Squares of differential operators for a quartic dispersion

(a) On the line, with p = −i d/dx, let H = p⁴ − (1/2)p² + x⁴ + x². Enclose E₀, the infimum of ⟨H⟩.
(b) As in (a), with H = p⁴ − (1/2)p² + 2x⁴ + x².
(c) As in (a), with H = p⁴ − (1/2)p² + 4x⁴ + x².

Bounds are rounded outwards (lower ones down, upper ones up). Gaps and percentages come from the rounded numbers as printed.

(a) H is real, so take ψ real. Products are reduced by parts: ∫fψψ′ = −½∫f′ψ², ∫fψ′ψ″ = −½∫f′ψ′² and ∫fψψ″ = ∫(½f″ψ² − fψ′²).

The squares
  ‖ψ″ + (4/5)ψ‖² = ⟨p⁴ − (8/5)p² + 16/25⟩
  ‖x²ψ − (2/5)ψ‖² = ⟨x⁴ − (4/5)x² + 4/25⟩
  (11/10)‖ψ′ + (14/11)xψ‖² = ⟨(11/10)p² + (98/55)x² − 7/5⟩
  (1/55)‖xψ‖² = ⟨(1/55)x²⟩
add up to ⟨H − 3/5⟩, so E₀ ≥ 3/5 = 0.6.

Mixing xψ′ into the squares does better:
  ‖ψ″ + x²ψ + (7/5)xψ′ + (17/20)ψ‖² = ⟨p⁴ − (1/25)px²p − (31/10)p² + x⁴ − (5/2)x² + 613/400⟩
  (1/25)‖xψ′ + (1/4)ψ‖² = ⟨(1/25)px²p − 3/400⟩
  (13/5)‖ψ′ + (15/13)xψ‖² = ⟨(13/5)p² + (45/13)x² − 3⟩
  (1/26)‖xψ‖² = ⟨(1/26)x²⟩
These add up to ⟨H − 59/40⟩, so E₀ ≥ 59/40 = 1.475.

The state e^(−x²/2) has ⟨p⁴⟩ = 3/4, ⟨p²⟩ = 1/2, ⟨x⁴⟩ = 3/4 and ⟨x²⟩ = 1/2, so E₀ ≤ 3/4 − 1/4 + 3/4 + 1/2 = 7/4 = 1.75.

The state (1 − x²/8)e^(−3x²/8) has ⟨p⁴⟩ = 2115/2624, ⟨p²⟩ = 175/328, ⟨x⁴⟩ = 236/369 and ⟨x²⟩ = 58/123, so E₀ ≤ 2115/2624 − 175/656 + 236/369 + 58/123 = 38975/23616 < 1.651.

So 1.475 ≤ E₀ ≤ 1.651, a gap of 11% of the height above the least value of H's Weyl symbol (1.66). Numerically (uncertified) E₀ ≈ 1.5993. On the same scale the lower bounds 0.600 and 1.475 miss it by 60% and 7.5%, and the upper bounds 1.750 and 1.651 by 9.1% and 3.1%.

(b) The squares
  ‖ψ″ + (5/6)ψ‖² = ⟨p⁴ − (5/3)p² + 25/36⟩
  2‖x²ψ − (1/4)ψ‖² = ⟨2x⁴ − x² + 1/8⟩
  (7/6)‖ψ′ + (9/7)xψ‖² = ⟨(7/6)p² + (27/14)x² − 3/2⟩
  (1/14)‖xψ‖² = ⟨(1/14)x²⟩
add up to ⟨H − 49/72⟩, so E₀ ≥ 49/72 > 0.680.

Mixing xψ′ into the squares does better:
  ‖ψ″ + (7/5)x²ψ + (33/20)xψ′ + ψ‖² = ⟨p⁴ − (31/400)px²p − (73/20)p² + (49/25)x⁴ − (413/100)x² + 43/20⟩
  (1/25)‖x²ψ + xψ′ − (5/4)ψ‖² = ⟨(1/25)px²p + (1/25)x⁴ − (11/50)x² + 9/80⟩
  (3/80)‖xψ′‖² = ⟨(3/80)px²p⟩
  (63/20)‖ψ′ + (82/63)xψ‖² = ⟨(63/20)p² + (1681/315)x² − 41/10⟩
  (17/1260)‖xψ‖² = ⟨(17/1260)x²⟩
These add up to ⟨H − 147/80⟩, so E₀ ≥ 147/80 > 1.837.

The state e^(−2x²/3) has ⟨p⁴⟩ = 4/3, ⟨p²⟩ = 2/3, ⟨x⁴⟩ = 27/64 and ⟨x²⟩ = 3/8, so E₀ ≤ 4/3 − 1/3 + 27/32 + 3/8 = 71/32 < 2.219.

The state (1 + x²/2)e^(−x²) has ⟨p⁴⟩ = 105/83, ⟨p²⟩ = 55/83, ⟨x⁴⟩ = 537/1328 and ⟨x²⟩ = 127/332, so E₀ ≤ 105/83 − 55/166 + 537/664 + 127/332 = 17/8 = 2.125.

So 1.837 ≤ E₀ ≤ 2.125, a gap of 14% of the height above the least value of H's Weyl symbol (2.13). Numerically (uncertified) E₀ ≈ 2.0661. On the same scale the lower bounds 0.680 and 1.837 miss it by 65% and 11%, and the upper bounds 2.219 and 2.125 by 7.2% and 2.8%.

(c) The squares
  ‖ψ″ + (4/5)ψ‖² = ⟨p⁴ − (8/5)p² + 16/25⟩
  4‖x²ψ − (1/4)ψ‖² = ⟨4x⁴ − 2x² + 1/4⟩
  (11/10)‖ψ′ + (18/11)xψ‖² = ⟨(11/10)p² + (162/55)x² − 9/5⟩
  (3/55)‖xψ‖² = ⟨(3/55)x²⟩
add up to ⟨H − 91/100⟩, so E₀ ≥ 91/100 = 0.91.

Mixing xψ′ into the squares does better:
  ‖ψ″ + 2x²ψ + 2xψ′ + (6/5)ψ‖² = ⟨p⁴ − (22/5)p² + 4x⁴ − (36/5)x² + 76/25⟩
  (39/10)‖ψ′ + (56/39)xψ‖² = ⟨(39/10)p² + (1568/195)x² − 28/5⟩
  (31/195)‖xψ‖² = ⟨(31/195)x²⟩
These add up to ⟨H − 64/25⟩, so E₀ ≥ 64/25 = 2.56.

The state e^(−3x²/4) has ⟨p⁴⟩ = 27/16, ⟨p²⟩ = 3/4, ⟨x⁴⟩ = 1/3 and ⟨x²⟩ = 1/3, so E₀ ≤ 27/16 − 3/8 + 4/3 + 1/3 = 143/48 < 2.98.

The state (1 − x²/6)e^(−x²/2) has ⟨p⁴⟩ = 235/164, ⟨p²⟩ = 175/246, ⟨x⁴⟩ = 59/164 and ⟨x²⟩ = 29/82, so E₀ ≤ 235/164 − 175/492 + 59/41 + 29/82 = 353/123 < 2.87.

So 2.56 ≤ E₀ ≤ 2.87, a gap of 11% of the height above the least value of H's Weyl symbol (2.83). Numerically (uncertified) E₀ ≈ 2.770. On the same scale the lower bounds 0.91 and 2.56 miss it by 66% and 7.4%, and the upper bounds 2.98 and 2.87 by 7.4% and 3.5%.